Proving Temple's hypothesis for ¹A′, ³A′ and ³A″ in LiH₂³⁺ (isosceles triangle with apex angle 75°, R = 1.25 bohr)

Two electrons move in the continuum around fixed nuclei: Li and H(2) are each a distance R from H(1), at an angle of 75°, where R = 1.25. In atomic units Ĥ = h₁ + h₂ + 1/r₁₂, with h = −∇²/2 − 3/r_Li − 1/r_H(1) − 1/r_H(2). Energies omit the nuclear repulsion, 1/1.25 + 3/1.25 + 3/1.522 ≈ 5.171. The point group is Cs, with Li at (0.50, 0, 0), H(1) at (−0.60, −0.61, 0) and H(2) at (−0.90, 0.61, 0). In each of the sectors ¹A′ (totally symmetric), ³A′ and ³A″ (transforming like z), the levels are E₀ ≤ E₁ ≤ …, with each multiplet counted once. How much repulsion must a bound on E₁ keep for Temple's inequality to bound E₀?

Bounds are rounded outwards (lower ones and ρ down, upper ones up). Gaps and widths come from the printed numbers, and the gaps are rounded up.

For a normalized ψ of K symmetrized correlated Gaussians, λ = ⟨Ĥ⟩ is an upper bound and r = (Ĥ − λ)ψ is the residual. If λ < ρ ≤ E₁, then (Ĥ − E₀)(Ĥ − ρ) ≥ 0, which gives Temple's E₀ ≥ λ − ‖r‖²/(ρ − λ). Even with half its kinetic energy, h is certified to stay above −11. So with T the electrons' kinetic energy and any s > 0, Ĥ + c ≥ (T + s)/2 for c = 22 + s/2. Dividing the product by Ĥ + c discounts the residual's short wavelengths, and gives the weighted bound E₀ ≥ λ − μ(ρ + c)/(ρ − λ) for a certified μ ≥ 2⟨r|(T + s)⁻¹|r⟩. Both norms are rounded up far enough to cover the rounding of λ.

The states of h below −0.59 are counted by the eigenvalues above 1 of its Birman–Schwinger kernel. Expanding that in 1950 Sturmians, with a bound on the rest, shows that eigenvalue number 31 is at most 0.954, so there are only 30: 20×a′ + 10×a″. Gaussian orbitals |i⟩ approximate those, and 6×a′ + 3×a″ more, marked °, allow for correlation. Bounds on their residuals prove h ≥ Σ eᵢ|i⟩⟨i| − 0.59(1 − P), where P projects on all 39. These are the main ones used below, with their radius about the centre of charge, their mean inverse distance from each kind of centre (which shows where they sit) and their e:

orbital | √⟨r²⟩ | ⟨1/r_Li⟩ | ⟨1/r_H(1)⟩ | ⟨1/r_H(2)⟩ | e
1a′ | 0.731 | 2.97 | 0.84 | 0.68 | −5.993
2a′ | 1.21 | 0.97 | 1.28 | 1.15 | −3.186
3a′ | 1.42 | 0.84 | 0.91 | 0.86 | −2.530
1a″ | 1.49 | 0.86 | 0.69 | 0.62 | −2.307
4a′ | 2.0 | 0.84 | 0.51 | 0.45 | −2.001
5a′ | 2.0 | 0.65 | 0.61 | 0.77 | −1.560
6a′ | 2.2 | 0.60 | 0.66 | 0.57 | −1.475
2a″ | 2.3 | 0.54 | 0.52 | 0.53 | −1.369
3a″ | 2.5 | 0.48 | 0.48 | 0.45 | −1.278
9a′ | 3.2 | 0.43 | 0.43 | 0.41 | −1.194
4a″ | 3.3 | 0.43 | 0.38 | 0.35 | −1.137
7a″ | 4.5 | 0.30 | 0.29 | 0.30 | −0.770
11a″° | 2.4 | 0.89 | 0.73 | 0.73 | −0.193
24a′° | 2.5 | 1.16 | 0.87 | 0.78 | −0.081
25a′° | 2.3 | 1.30 | 0.93 | 0.73 | −0.041

Without repulsion a configuration has its bare energy, the sum of its e. A state with an electron outside P is only known to lie above −5.993 − 0.59 = −6.583, a ceiling on every bound from these orbitals. Bazley's projection restores part of the repulsion: by Cauchy–Schwarz, 1/r₁₂ is at least the operator that is (Q r₁₂ Q)⁻¹ on a set Q of configurations and 0 elsewhere, so that replacement lowers every level. A bound is set either by an eigenvalue of the matrix inside Q or by something left outside. Q starts from the lowest two configurations. Each later step adds the lowest one outside if that holds the bound down, and otherwise the one that gains most at that step. The first few give a certificate: with their bare energies D on a diagonal and a rounded matrix M ≥ Q r₁₂ Q, completing squares in D + M⁻¹ − x leaves as many negative ones as there are eigenvalues below x. That is done with the exact M⁻¹ and shown rounded, without terms under 0.0005, and rounding M and x can leave it a little below the table's row for the same configurations. The conclusions use each table's last row, and not these short certificates. Each table also shows how far below λ the two bounds on E₀ fall with that ρ, rounded up.

¹A′ has 26·27/2 (a′⊗a′) + 13·14/2 (a″⊗a″) = 442 configurations. With K = 256 (30 s), λ = −10.2833542, ‖r‖² = 0.307, s = 5, c = 24.5 and μ = 2.43×10⁻⁶.

added to Q | its bare energy | ρ set by | ρ | ρ − λ | Temple gap | weighted gap
nothing |  | 1a′ 2a′ | −9.179 | 1.1043542 | 0.278 | 0.0000338
(1a′)² | −5.993 − 5.993 = −11.986 | 1a′ 2a′ | −9.179 | 1.1043542 | 0.278 | 0.0000338
1a′ 2a′ | −5.993 − 3.186 = −9.179 | 1a′ 3a′ | −8.523 | 1.7603542 | 0.175 | 0.0000221
1a′ 3a′ | −5.993 − 2.530 = −8.523 | Q's matrix | −8.427 | 1.8563542 | 0.166 | 0.0000211
1a′ 5a′ | −5.993 − 1.560 = −7.553 | Q's matrix | −8.416 | 1.8673542 | 0.165 | 0.0000210
1a′ 6a′ | −5.993 − 1.475 = −7.468 | Q's matrix | −8.406 | 1.8773542 | 0.164 | 0.0000209
1a′ 25a′° | −5.993 − 0.041 = −6.034 | Q's matrix | −8.399 | 1.8843542 | 0.163 | 0.0000208
all 442 |  | Q's matrix | −8.315 | 1.9683542 | 0.156 | 0.0000200

Dropping the repulsion already gives ρ > λ. For the first three, with x = −8.429:

rows of M | rows of M⁻¹, to four decimals | diagonal of D + M⁻¹ − x
0.740  −0.172  0.002 | 1.3912  0.1717  0.0041 | −2.1658
−0.172  1.395  −0.051 | 0.1717  0.7390  0.0258 | −0.0110
0.002  −0.051  1.448 | 0.0041  0.0258  0.6915 | 0.5975

The quadratic form is about −2.166(v₁ − 0.079v₂ − 0.002v₃)² + 0.598(v₃ + 0.044v₂)² + 0.0014v₂². Outside Q nothing is below 1a′ 4a′ at −7.994, so E₁ ≥ −8.429, against the table's −8.427.

³A′ has 26·25/2 (a′⊗a′) + 13·12/2 (a″⊗a″) = 403 configurations. With K = 256 (30 s), λ = −8.445845, ‖r‖² = 0.398, s = 5, c = 24.5 and μ = 1.01×10⁻⁵.

added to Q | its bare energy | ρ set by | ρ | ρ − λ | Temple gap | weighted gap
nothing |  | 1a′ 3a′ | −8.523 | −0.077155 | no bound | no bound
1a′ 2a′ | −5.993 − 3.186 = −9.179 | 1a′ 3a′ | −8.523 | −0.077155 | no bound | no bound
1a′ 3a′ | −5.993 − 2.530 = −8.523 | 1a′ 4a′ | −7.994 | 0.451845 | 0.881 | 0.000369
1a′ 4a′ | −5.993 − 2.001 = −7.994 | Q's matrix | −7.880 | 0.565845 | 0.704 | 0.000297
1a′ 9a′ | −5.993 − 1.194 = −7.187 | Q's matrix | −7.868 | 0.577845 | 0.689 | 0.000291
3a′ 4a′ | −2.530 − 2.001 = −4.531 | Q's matrix | −7.862 | 0.583845 | 0.682 | 0.000288
1a′ 24a′° | −5.993 − 0.081 = −6.074 | Q's matrix | −7.858 | 0.587845 | 0.678 | 0.000286
all 403 |  | Q's matrix | −7.820 | 0.625845 | 0.636 | 0.000270

In this order it takes two configurations to lift ρ above λ. For the first three, with x = −7.881:

rows of M | rows of M⁻¹, to four decimals | diagonal of D + M⁻¹ − x
1.526  −0.040  −0.099 | 0.6581  0.0165  0.0364 | −0.6399
−0.040  1.557  0.016 | 0.0165  0.6427  −0.0048 | 0.0007
−0.099  0.016  1.783 | 0.0364  −0.0048  0.5629 | 0.4499

The quadratic form is about −0.640(v₁ − 0.026v₂ − 0.057v₃)² + 0.452(v₃ − 0.009v₂)² + 0.0011v₂². Outside Q nothing is below 1a′ 5a′ at −7.553, so E₁ ≥ −7.881, against the table's −7.880.

³A″ has 26·13 (a′⊗a″) = 338 configurations. With K = 256 (47 s), λ = −7.577739, ‖r‖² = 0.453, s = 5, c = 24.5 and μ = 2.71×10⁻⁵.

added to Q | its bare energy | ρ set by | ρ | ρ − λ | Temple gap | weighted gap
nothing |  | 1a′ 2a″ | −7.362 | 0.215739 | 2.10 | 0.002153
1a′ 1a″ | −5.993 − 2.307 = −8.300 | 1a′ 2a″ | −7.362 | 0.215739 | 2.10 | 0.002153
1a′ 2a″ | −5.993 − 1.369 = −7.362 | 1a′ 3a″ | −7.271 | 0.306739 | 1.48 | 0.001523
1a′ 3a″ | −5.993 − 1.278 = −7.271 | 1a′ 4a″ | −7.130 | 0.447739 | 1.02 | 0.001052
1a′ 4a″ | −5.993 − 1.137 = −7.130 | Q's matrix | −6.924 | 0.653739 | 0.693 | 0.000729
1a′ 7a″ | −5.993 − 0.770 = −6.763 | Q's matrix | −6.917 | 0.660739 | 0.686 | 0.000722
1a′ 11a″° | −5.993 − 0.193 = −6.186 | Q's matrix | −6.909 | 0.668739 | 0.678 | 0.000713
all 338 |  | Q's matrix | −6.897 | 0.680739 | 0.666 | 0.000701

Dropping the repulsion already gives ρ > λ. For the first three, with x = −6.924:

rows of M | rows of M⁻¹, to four decimals | diagonal of D + M⁻¹ − x
1.551  −0.208  −0.001 | 0.6526  0.0583  0.0006 | −0.7234
−0.208  2.329  −0.013 | 0.0583  0.4346  0.0023 | −0.0034
−0.001  −0.013  2.430 | 0.0006  0.0023  0.4115 | 0.0645

The quadratic form is about −0.723(v₁ − 0.081v₂ − 0.001v₃)² + 0.0645(v₃ + 0.037v₂)² + 0.0012v₂². Outside Q nothing is below 1a′ 4a″ at −7.130, so E₁ ≥ −7.13.

Below, E₀ is enclosed by λ and the smallest gap. Separate Ritz calculations bound E₁ from above. The width of E₀'s enclosure is given relative to the ionization energy (the ion's ground energy, from a separate trial function, less this level's upper bound: −5.986 + 10.283 = 4.297 for ¹A′, −5.986 + 8.445 = 2.459 for ³A′, −5.986 + 7.577 = 1.591 for ³A″).

sector | leading configurations of E₀ → E₁ (uncertified) | E₀ | width | E₁ | E₁ − E₀
¹A′ | (1a′)² (96%) → 1a′ 2a′ (93%) | [−10.2833742, −10.2833542] | 0.00047% | [−8.315, −8.250] | [1.968, 2.034]
³A′ | 1a′ 2a′ (98%) → 1a′ 3a′ (97%) | [−8.446115, −8.445845] | 0.011% | [−7.82, −7.798] | [0.625, 0.649]
³A″ | 1a′ 1a″ (96%) → 1a′ 2a″ (90%) | [−7.578440, −7.577739] | 0.044% | [−6.897, −6.874] | [0.680, 0.705]

The second Ritz value of ψ's Gaussians, −7.762 in ³A′ and −6.860 in ³A″, is above E₁ and would be a false ρ. The lowest triplet is ³A′, as the same methods give ³A″ ≥ −7.578440.